Partition function of an Ising spin glass on a preferential-attachment graph

Spins σ = ±1 on sites a to n have H = −ΣJσσ′ over 24 bonds.
J = 1: ac, ad, al, bc, bd, ce, cf, cl, cn, dg, dj, fj, fk, fm, hi, ik
J = −1: be, cg, ch, df, fh, fi, fn, im
Bound ln Z at kT = 1.

Bounds are rounded outwards (lower ones down, upper ones up), and the gaps between them come from the printed numbers.

As a trial state, keep only the tree ad, al, bd, ce, ch, cl, dg, fh, fi, fj, fm, fn, ik. Correlations multiply along it, with t = tanh(1) = 0.7616, so the other bonds' J⟨σσ⟩ are: ac via l, t²; bc via dal, t⁴; be via dalc, −t⁵; cf via h, t²; cg via lad, −t⁴; cn via hf, −t³; df via alch, −t⁵; dj via alchf, t⁶; fk via i, −t²; hi via f, t²; im via f, t². Gibbs–Bogoliubov adds (3t² − t³ − 2t⁵ + t⁶)/T to 14 ln 2 + 13 ln cosh(1), so ln Z ≥ 16.324. Retuning the tree's correlations gives 17.582, with ik moving most, to 0.01.

If a random tree contains each bond with probability ρ, then H is the mean of tree models with couplings J/ρ, and convexity bounds ln Z from above. With the two trees
ac, ad, bd, be, cg, ch, cl, cn, fi, fj, fk, fm, fn
ac, al, bc, ce, cf, df, dg, dj, fh, fn, hi, ik, im
equally likely, ln Z ≤ 14 ln 2 + 2 ln cosh(1) + 11 ln cosh(2) ≤ 25.147. Over all 59,840 spanning trees, ρ is the effective resistance: it runs from 64/187 on cf to about 0.62 on al. The unrounded values give 25.059.

Any n sites can hold Σρ ≤ n − 1, and within that limit the best ρ evens out |J|/ρ. The densest part is the whole graph, with Σ|J| = 24 for 13 tree bonds. So ln Z ≤ 14 ln 2 + 13 ln cosh(24/13) ≤ 25.014, whatever the signs.

Splitting Z by the relative signs of some spins merges them into one, which feels the sum of their fields. Each line bounds one branch's ln Z with its own best ρ, after any constant ΣJσσ′/T among the merged spins.
c = d: field 2a + 2b + e − h + j + l + n; 13 ln 2 + 4 ln cosh(2) + 4 ln cosh(7/4) + 3 ln cosh(5/3) ≤ 21.6831
c = −d: field e + 2f − 2g − h − j + l + n; 13 ln 2 + 8 ln cosh(2) + 4 ln cosh(1) ≤ 21.3461
c = d = f: field 2a + 2b + e − 2h − i + 2j + k + l + m; 12 ln 2 + 9 ln cosh(2) ≤ 20.243
c = d = −f: field 2a + 2b + e + i − k + l − m + 2n; 12 ln 2 + 5 ln cosh(2) + 3 ln cosh(5/3) + ln cosh(1) ≤ 18.403
c = −d = f: field e − 2g − 2h − i + k + l + m; 2 + 12 ln 2 + 5 ln cosh(2) + 4 ln cosh(1) ≤ 18.678
c = −d = −f: field e − 2g + i − 2j − k + l − m + 2n; −2 + 12 ln 2 + 3 ln cosh(2) + 3 ln cosh(5/3) + 5 ln cosh(1) ≤ 15.488
c = d = f = i: field 2a + 2b + e − h + 2j + 2k + l; −1 + 11 ln 2 + 6 ln cosh(2) + ln cosh(1) ≤ 15.0085
c = d = f = −i: field 2a + 2b + e − 3h + 2j + l + 2m; 1 + 11 ln 2 + ln cosh(3) + 6 ln cosh(2) ≤ 18.8840
c = d = −f = i: field 2a + 2b + e + h + l − 2m + 2n; 1 + 11 ln 2 + 6 ln cosh(2) + ln cosh(1) ≤ 17.0085
c = d = −f = −i: field 2a + 2b + e − h − 2k + l + 2n; −1 + 11 ln 2 + 6 ln cosh(2) + ln cosh(1) ≤ 15.0085
c = −d = f = i: field e − 2g − h + 2k + l; 1 + 11 ln 2 + 2 ln cosh(2) + 5 ln cosh(1) ≤ 13.4436
c = −d = f = −i: field e − 2g − 3h + l + 2m; 3 + 11 ln 2 + ln cosh(3) + 2 ln cosh(2) + 4 ln cosh(1) ≤ 17.3191
c = −d = −f = i: field e − 2g + h − 2j + l − 2m + 2n; −1 + 11 ln 2 + 4 ln cosh(2) + 5 ln cosh(1) ≤ 14.0936
c = −d = −f = −i: field e − 2g − h − 2j − 2k + l + 2n; −3 + 11 ln 2 + 4 ln cosh(2) + 5 ln cosh(1) ≤ 12.0936
The table sums Z over these branches and those of further splits, giving each its own retuned tree for the lower bound. The spins are picked greedily for the upper bound, in an untimed search. Gaps are relative to ln Z − 14 ln 2, which by enumeration is 8.585.
spins merged | ln Z ≥ | ln Z ≤ | gap | time
cd | 18.146 | 22.222 | 47% | 0.1 s
cdf | 18.233 | 20.563 | 27% | 0.2 s
cdfi | 18.259 | 19.233 | 11% | 0.1 s
cdfib | 18.288 | 18.298 | 0.12% | 0.2 s
cdfiba | 18.289 | 18.290 | 0.012% | 0.1 s

Of eight rings of 3 bonds, bce, cfn, dfj and fik are frustrated; of eleven rings of 4 bonds, acfd, acgd, bcfd, bcgd, chfn, fhik and fkim are frustrated. Enumeration gives the levels −14 (×48), −12 (×116), −10 (×376), −8 (×732), … and ln Z = 18.289. Bethe's choice ρ = 1 gives 20.115, which the bounds already show to be too high. At other temperatures, without branching, ln Z is bounded as follows.
T | tree ≥ | exact | reweighted ≤
4 | 10.16 | 10.43 | 11.05
2 | 11.81 | 12.41 | 14.60
1/2 | 31.46 | 31.92 | 48.71
1/4 | 59.46 | 59.87 | 96.70